Weighted clusters for the spin-1/2 J–Q model on the hexaboride net, J = (1, 1), Q = 2

Spins 1/2 sit on the infinite hexaboride net (octahedra joined into a cubic array). Its 3D cell has six sites (A1 to A6), and A3(1,0,0) is A3 shifted by (1,0,0) cells. Each cell's 15 bonds form two symmetry classes:
class 1, J₁ = 1: A1–A2, A1–A4, A1–A5, A1–A6, A2–A3, A2–A4, A2–A6, A3–A4, A3–A5, A3–A6, A4–A5, A5–A6 (making octahedra)
class 2, J₂ = 1: A1–A3(1,0,0), A2–A5(0,−1,0), A4–A6(0,0,1) (making dimers)
H = Σ J Sᵢ·Sⱼ − Q Σ R counts each bond once, with Q = 2 and ħ = 1. Each cell has a term R on the rings A1–A2–A3–A5, A1–A4–A3–A6 and A2–A4–A5–A6. On a ring 1–2–3–4, R = Π₁₂Π₃₄ + Π₁₄Π₂₃, with the singlet projector Πᵢⱼ = 1/4 − Sᵢ·Sⱼ. Bound the ground-state energy per site, e.

Bounds are rounded outwards (lower ones down, upper ones up). Gaps and percentages come from the printed numbers.

Let c₁, c₂ be the means of ⟨S·S⟩ over each class and r that of ⟨R⟩ over the rings. Then e = 2c₁ + 0.5 c₂ − r. One bond has S·S = −3/4, 1/4 at total spin 0, 1, with levels −0.75, 0.25. R lies between 0 and 3/2. Term by term, e ≥ −(5/2) × 0.75 − (1/2) × 3 = −3.3750.

Any state bounds e from above. These repeat a unit along the given cell vectors, perhaps with commuting or disjoint gates on top, so that interval arithmetic can evaluate them on the infinite lattice.
optimized unit | repeated by | e ≤
twelve unentangled spins | (1,1,0) (1,0,1) (0,1,1) | −0.6562
one 12-site cluster | (1,1,0) (1,0,1) (0,1,1) | −1.1837
one 12-site cluster joined by three 4-site gates | (1,1,0) (1,0,1) (0,1,1) | −1.1879

For Anderson's cluster bound, spread one cell's total couplings, 12 for c₁, 3 for c₂ and −6 for r, over the matching terms in a cluster, to make an operator W. Averaged over its symmetry copies, ⟨W⟩ = 6e in the ground state, so e ≥ λ/6 for its lowest eigenvalue λ. The weights can be tuned, and other terms added with weights that cancel over equivalent places, since neither changes that average. These are six of 43 clusters tried with tuned weights, each the best trade-off of bound and simplicity in its size range, except V, picked as a weaker contrast:
I, A1 with its five neighbours and one further site: A1, A2, A4, A5, A6, A3, A3(1,0,0)
II, a class-1 square with five of its six neighbours: A1, A2, A3, A5, A2(0,1,0), A4, A6, A1(−1,0,0), A3(1,0,0)
III, A1 with its five neighbours and five further sites: A1, A2, A4, A5, A6, A3, A3(1,0,0), A2(0,1,0), A4(0,0,−1), A5(0,−1,0), A6(0,0,1)
IV, a class-1 square with its six neighbours and two further sites: A1, A2, A3, A5, A4, A6, A4(0,0,−1), A6(0,0,1), A1(−1,0,0), A2(0,1,0), A3(1,0,0), A5(0,−1,0)
V, a class-2 bond with its eight neighbours and two further sites: A1, A3(1,0,0), A2, A4, A5, A6, A2(1,0,0), A4(1,0,0), A5(1,0,0), A6(1,0,0), A3, A1(1,0,0)
VI, A1 with its five neighbours and ten further sites: A1, A2, A4, A5, A6, A3, A3(1,0,0), A2(1,0,0), A4(1,0,0), A5(1,0,0), A6(1,0,0), A1(1,0,0), A2(0,1,0), A4(0,0,−1), A5(0,−1,0), A6(0,0,1)

The table has certified lower bounds on e, with the number of free weights in brackets. The gap is from a row's best bound to the best trial state's energy, relative to 1.0629, that state's depth below the infinite-temperature energy −0.125.
cluster | sites | bonds by class | equal weights | tuned weights | added pair terms | added four-site terms | gap | seconds
I | 7 | 12+1 | −1.3803 | −1.2770 (3) | −1.2711 (4) | −1.2707 (10) | 7.8% | 0.1
II | 9 | 12+3 | −1.2976 | −1.2586 (7) | −1.2516 (14) | −1.2426 (98) | 5.1% | 1
III | 11 | 12+5 | −1.2488 | −1.2453 (4) | −1.2418 (10) | −1.2401 (119) | 4.9% | 5
IV | 12 | 12+6 | −1.2401 | none free | none free | none free | 4.9% | 0.2
V | 12 | 24+1 | −1.3506 | −1.2442 (3) | −1.2382 (4) | −1.2339 (10) | 4.3% | 1
VI | 16 | 24+5 | −1.2764 | −1.2328 (9) | −1.2210 (20) | not run | 3.1% | 30
On VI, tuned weights close 49% of the gap from −1.2764 and added pair terms 13%.

Number the sites of IV from 1 to 12. Equal weights put 1 for c₁ on 1–2, 1–4, 1–5, 1–6, 2–3, 2–5, 2–6, 3–4, 3–5, 3–6, 4–5, 4–6; 0.5 for c₂ on 1–11, 2–12, 3–9, 4–10, 5–8, 6–7; −2 for r on 1–2–3–4, 1–5–3–6, 2–5–4–6. For total Sᶻ = 0, 1, 2, 3, 4, W's lowest levels are −7.4404, −7.4404, −7.4404, −7.1323, −6.7669, and no other sector goes below the least of them. Interval Cholesky factorization proves W ≥ −7.4405, so e ≥ −1.2401.

The best lower bound is the table's entry for VI with added pair terms, whose certificate isn't printed. So −1.2210 ≤ e ≤ −1.1879, which is 0.5317 to 0.5648 below the unentangled state's −0.6562. Diagonalizing 12 sites with periods (1,1,0) (1,0,1) (0,1,1) gives an uncertified −1.2338, which the lower bound rules out for the infinite lattice.
uncertified mean | optimum of cluster VI | best trial state | difference × coefficient in e
c₁ | −0.1658 | −0.1663 | −0.0010
c₂ | −0.1865 | −0.0573 | 0.0646
r | 0.7961 | 0.8267 | −0.0306
The last column adds up to 0.0330, which differs from cluster VI's gap of 0.0331 owing to rounding.

Reusing cluster IV, without added terms, at other values of Q gives these bounds, beside its uncertified means:
Q | e ≥ | c₁ | c₂ | r
0.5 | −0.7019 | −0.17 | −0.49 | 0.51
1 | −0.8556 | −0.16 | −0.36 | 0.69
1.5 | −1.0389 | −0.17 | −0.27 | 0.76
2.5 | −1.4450 | −0.17 | −0.17 | 0.82
3 | −1.6509 | −0.17 | −0.16 | 0.83
4 | −2.0646 | −0.17 | −0.15 | 0.83
Used as a trial state at another Q, the original ground state has energy e + (−0.5 r)(Q − 2), which can't be below that row's bound. Since e ≤ −1.1879, Q = 4 gives r ≤ (−2.0646 + 1.1879)/(−1) ≤ 0.877 and Q = 1 gives r ≥ (−0.8556 + 1.1879)/0.5 ≥ 0.664.